Moment hierarchy for the transverse-field Ising ferromagnet on a modulated simple cubic lattice, J = (−0.6, −1, −0.5), h = 3

Spins 1/2 with Pauli matrices X, Y, Z sit on an infinite simple cubic lattice with a periodic pattern of couplings. Its 3D cell has eight sites (A1 to A8), and A3(0,0,−1) is A3 shifted by (0,0,−1) cells. Each cell's 24 bonds form three symmetry classes:
class 1, J₁ = −0.6: A1–A3(0,0,−1), A1–A4, A2–A5, A2–A7, A3–A8, A4–A8(0,0,−1), A5–A6, A6–A7 (making squares)
class 2, J₂ = −1: A1–A3, A1–A4(0,1,0), A2–A5(0,1,0), A2–A7(0,0,−1), A3–A8(0,1,0), A4–A8, A5–A6(0,0,−1), A6–A7(0,−1,0) (making squares)
class 3, J₃ = −0.5: A1–A2, A1–A6(1,0,0), A2–A8(−1,1,−1), A3–A5(1,0,1), A3–A7, A4–A5, A4–A7(1,−1,0), A6–A8 (making chains)
H = Σ J ZᵢZⱼ − h Σ Xᵢ counts each bond once, with h = 3. Bound the ground-state energy per site, e.

Bounds and proved ranges are rounded outwards (lower ends down, upper ends up), and a tiny safety margin can shift even round values. Gaps and percentages come from the printed numbers.

Let z₁, z₂, z₃ be the means of ⟨ZZ⟩ over each class and x that of ⟨X⟩ over the sites. Then e = −0.6 z₁ − z₂ − 0.5 z₃ − 3x. A site's X term anticommutes with its half of its bonds, of norm 2.1. Their squares add, so e ≥ −√(3² + 2.1²) ≥ −3.6620.

Any state bounds e from above. These repeat a unit along the given cell vectors, perhaps with commuting or disjoint gates on top, so that interval arithmetic can evaluate them on the infinite lattice.
optimized unit | repeated by | e ≤
eight unentangled spins | (1,0,0) (0,1,0) (0,0,1) | −3.1714
eight spins with 24 commuting gates exp(−iθSᶻSᶻ), one a bond, in local axes | (1,0,0) (0,1,0) (0,0,1) | −3.2029
one 16-site cluster | (1,0,0) (1,−1,2) (0,1,0) | −3.1952
one 16-site cluster joined by four 4-site gates | (1,0,0) (1,−1,2) (0,1,0) | −3.2023

The matrix ⟨P†Q⟩ over any list of operators is positive semidefinite in every state. A ground state averaged over symmetries keeps its energy, so entries can be equated under translations and 16 point operations, and many vanish or coincide by spin symmetries and time reversal. Optimizing over the remaining entries, or moments, is a semidefinite program, whose dual certificate is verified in interval arithmetic. The list is centred on A1, with 1 included, and reach is the sum of an operator's sites' distances from the centre, in bonds. For example, with A1, A4, A3, A2 as sites 0 to 3, the matrix's real part includes
P \ Q | Z₀ | Z₁ | Z₂ | Z₃ | iY₀
Z₀ | 1 | z₁ | z₂ | z₃ | x
Z₁ | z₁ | 1 | ⟨Z₁Z₂⟩ | ⟨Z₁Z₃⟩ | 0
Z₂ | z₂ | ⟨Z₁Z₂⟩ | 1 | ⟨Z₂Z₃⟩ | 0
Z₃ | z₃ | ⟨Z₁Z₃⟩ | ⟨Z₂Z₃⟩ | 1 | 0
iY₀ | x | 0 | 0 | 0 | 1

rung | operators added (how many) | moments | e ≥ | relative gap to −3.2029 | uncertified z₁, z₂, z₃, x | seconds
1 | X, Y, Z to reach 1 (21); H's own bond strings to reach 1 (6) | 49 | −3.3240 | 3.8% | 0.45, 0.48, 0.45, 0.78 | <0.1
2 | X, Y, Z to reach 2 (75); H's own bond strings to reach 3 (36) | 410 | −3.2521 | 1.5% | 0.44, 0.48, 0.44, 0.76 | 0.1
3 | other Pauli strings on bonds to reach 1 (48) | 834 | −3.2337 | 0.96% | 0.42, 0.45, 0.41, 0.78 | 0.4
4 | X, Y, Z to reach 4 (387); H's own bond strings to reach 5 (114) | 4012 | −3.2186 | 0.49% | 0.43, 0.45, 0.42, 0.77 | 27

Starting from rung 3's −3.2337, each group of operators is either dropped or extended by one shell, and the extensions' gains were used to choose rung 4:
operators | e ≥ if dropped | next reach (how many) | moments | e ≥ if extended
X, Y, Z | −3.2963 | 3 (189) | 1650 | −3.2220
H's own bond strings | −3.2338 | 5 (114) | 1714 | −3.2336
other Pauli strings on bonds | −3.2521 | not run | – | –
Dropping X, Y, Z costs most, 0.0626 or 203% of that rung's gap. Of the extensions that were run, that of X, Y, Z gains most, 0.0117 or 38% of that rung's gap.

Rung 4 raises the −3.6620 found by hand to −3.2186, with a separate certificate that isn't printed. So −3.2186 ≤ e ≤ −3.2029, which is 0.0315 to 0.0472 below the unentangled state's −3.1714. Quantum Monte Carlo on 1152 sites at temperature 1/10 gives an uncertified −3.2065 ± 0.0008. Minimizing and maximizing a mean under rung 3 and e ≤ −3.2029 bounds it too.
symmetry-averaged mean | rung 4, uncertified | best trial state | proved range
z₁ | 0.426 | 0.435 | 0.207 to 0.600
z₂ | 0.453 | 0.456 | 0.255 to 0.613
z₃ | 0.419 | 0.430 | not run
x | 0.767 | 0.757 | 0.646 to 0.901
ZZ on A1–A5 (2 steps) | 0.389 | not run | 0.143 to 0.593
ZZ on A1–A7 (2 steps) | 0.393 | not run | 0.159 to 0.588
ZZ on A1–A6 (3 steps) | 0.383 | not run | 0.131 to 0.597
ZZ on A1–A6(0,1,0) (3 steps) | 0.387 | not run | not run
ZZ on A1–A1(1,0,0) (4 steps) | 0.378 | not run | not run

At other values of h, rung 3 and a state with commuting gates, its repeating unit and angles chosen afresh for each row, give these bounds, beside the rung's uncertified means:
h | e ≥ | e ≤ | relative gap | z₁ | z₂ | z₃ | x | ZZ on A1–A5
0 | −2.1001 | −2.0999 | 0.0095% | 1.00 | 1.00 | 1.00 | 0.00 | 1.00
1 | −2.2205 | −2.2194 | 0.050% | 0.94 | 0.94 | 0.94 | 0.24 | 0.94
2 | −2.5937 | −2.5823 | 0.44% | 0.75 | 0.76 | 0.75 | 0.50 | 0.75
4 | −4.1176 | −4.0976 | 0.49% | 0.13 | 0.17 | 0.12 | 0.95 | 0.08
5 | −5.0865 | −5.0789 | 0.15% | 0.07 | 0.11 | 0.07 | 0.98 | 0.03
7 | −7.0592 | −7.0569 | 0.033% | 0.05 | 0.08 | 0.04 | 0.99 | 0.01